A wire network of seven cells at flux 1/5 per square

· 1 1 1 2 3
· 4 4 5 · ·
6 4 4 4 · ·
7 4 4 · · ·

Equal digits mark the unit squares of one cell, and thin wires follow the cells' outlines. With f = 1/5 flux quanta per square, bound the lowest eigenvalue λ of (−i d/ds − a)², where a is the vector potential along a wire and junctions are Kirchhoff. In a superconductor, λ sets the Little–Parks shift of Tc.

Bounds are rounded outwards (lower ones down, upper ones up). Percentages come from the printed bounds.

From the picture's lower left corner, the junctions are at A(4, 4), B(5, 4), C(1, 3), D(3, 3), E(4, 3), F(5, 3), G(1, 2), H(4, 2), I(0, 1), J(1, 1), K(1, 0). A ring of length P whose flux is δ from an integer costs at least (2πδ/P)². Share out each wire's kinetic energy among rings:

cells enclosed | wires | P | flux | level | share | share×level ≥
1 | AC AE CD DE | 8 | 3/5 | π²/100 | 1/3 | 0.0328
2 | AB AE BF EF | 4 | 1/5 | π²/100 | 1/6 | 0.0164
3 | BF BF′ | 4 | 1/5 | π²/100 | 1/3 | 0.0328
4 | CD CG DH GJ HK JK | 12 | 7/5 | π²/225 | 1/3 | 0.0146
5 | DE DH EH | 4 | 1/5 | π²/100 | 1/3 | 0.0328
6 | GI GJ IJ | 4 | 1/5 | π²/100 | 1/3 | 0.0328
7 | IJ IK JK | 4 | 1/5 | π²/100 | 1/3 | 0.0328
2, 3 | AB AE BF′ EF | 6 | 2/5 | 4π²/225 | 1/6 | 0.0292
4, 5 | CD CG DE EH GJ HK JK | 12 | 8/5 | π²/225 | 1/3 | 0.0146
1, 4, 5, 6, 7 | AC AE CG EH GI HK IK | 16 | 13/5 | π²/400 | 1/3 | 0.0082

No wire's shares may exceed 1 in all, and each wire collects share×level from every ring through it. The phase θ is for later.

wire | cells beside it | ℓ | θ = 2πf∫x dy | share used | cost per probability
AB | 2 | 1 | 0 | 1/3 | 0.0164 + 0.0292 = 0.0456
AC | 1 | 4 | −2π/5 | 2/3 | 0.0328 + 0.0082 = 0.0410
AE | 1, 2 | 1 | −8π/5 | 1 | 0.0328 + 0.0164 + 0.0292 + 0.0082 = 0.0866
BF | 2, 3 | 1 | −2π | 1/2 | 0.0164 + 0.0328 = 0.0492
BF′ | 3 | 3 | −12π/5 | 1/2 | 0.0328 + 0.0292 = 0.0620
CD | 1, 4 | 2 | 0 | 1 | 0.0328 + 0.0146 + 0.0146 = 0.0620
CG | 4 | 1 | −2π/5 | 1 | 0.0146 + 0.0146 + 0.0082 = 0.0374
DE | 1, 5 | 1 | 0 | 1 | 0.0328 + 0.0328 + 0.0146 = 0.0802
DH | 4, 5 | 2 | −6π/5 | 2/3 | 0.0146 + 0.0328 = 0.0474
EF | 2 | 1 | 0 | 1/3 | 0.0164 + 0.0292 = 0.0456
EH | 5 | 1 | −8π/5 | 1 | 0.0328 + 0.0146 + 0.0082 = 0.0556
GI | 6 | 2 | 0 | 2/3 | 0.0328 + 0.0082 = 0.0410
GJ | 4, 6 | 1 | −2π/5 | 1 | 0.0146 + 0.0328 + 0.0146 = 0.0620
HK | 4 | 5 | −14π/5 | 1 | 0.0146 + 0.0146 + 0.0082 = 0.0374
IJ | 6, 7 | 1 | 0 | 2/3 | 0.0328 + 0.0328 = 0.0656
IK | 7 | 2 | 0 | 2/3 | 0.0328 + 0.0082 = 0.0410
JK | 4, 7 | 1 | −2π/5 | 1 | 0.0146 + 0.0328 + 0.0146 = 0.0620

The cheapest wire bounds the whole, so λ ≥ 0.0374, set by CG and HK. From above, London's trial state has constant modulus. If its phase winds (1, 0, 0, 2, 0, 0, 0) times around the cells, its loop currents 2πj obey Kirchhoff's equations, with lengths as resistances and winding − flux as the source:

8j₁ − j₂ − 2j₄ − j₅ = 1 − 3/5
−j₁ + 4j₂ − j₃ = −1/5
−j₂ + 4j₃ = −1/5
−2j₁ + 12j₄ − 2j₅ − j₆ − j₇ = 2 − 7/5
−j₁ − 2j₄ + 4j₅ = −1/5
−j₄ + 4j₆ − j₇ = −1/5
−j₄ − j₆ + 4j₇ = −1/5

Thus j ≈ (0.05409, −0.05224, −0.06306, 0.04857, −0.01219, −0.05048, −0.05048), and Σj×(right side) ≈ 0.09647. Times 4π², over the total length 30, this gives λ ≤ 0.1270. The windings (1, 0, 0, 1, 0, 0, 0) give the next-lowest value, 0.1377.

Solving on each wire gives an exact count. The levels below k² number Σ⌊kℓ/π⌋ plus the negative pivots of the Hermitian matrix with diagonal Σ cot kℓ and off-diagonals −Σexp(iθ)/sin kℓ.

Here every kℓ is below π, so only the pivots count.

k | pivots, A to K | count
0.3425 | 5.81, 4.69, 3.99, 4.63, 7.43, 2.12, 4.16, 0.398, 4.30, 1.48, 0.0026 | 0
0.3426 | 5.81, 4.69, 3.99, 4.63, 7.43, 2.12, 4.16, 0.395, 4.30, 1.45, −0.0089 | 1

The count gives 0.117306 ≤ λ ≤ 0.117375. The rings reach 32% of that upper bound, and London's exceeds it by 8.2%.

The three methods at this and other fields:

flux f | rings' bound, best shares | λ | London's bound | windings
1/20 | 0.0118 | 0.0348 to 0.0349 | 0.0413 | (0, 0, 0, 0, 0, 0, 0)
1/10 | 0.0246 | 0.0410 to 0.0411 | 0.0440 | (0, 0, 0, 1, 0, 0, 0)
1/5 | 0.0379 | 0.117306 to 0.117375 | 0.127 | (1, 0, 0, 2, 0, 0, 0)
3/10 | 0.0350 | 0.142 to 0.143 | 0.220 | (1, 0, 0, 2, 0, 0, 0)
2/5 | 0.0322 | 0.173 to 0.174 | 0.339 | (1, 1, 0, 3, 0, 0, 1)
1/2 | 0.0618 | 0.188 to 0.189 | 0.375 | (2, 0, 1, 4, 0, 0, 1)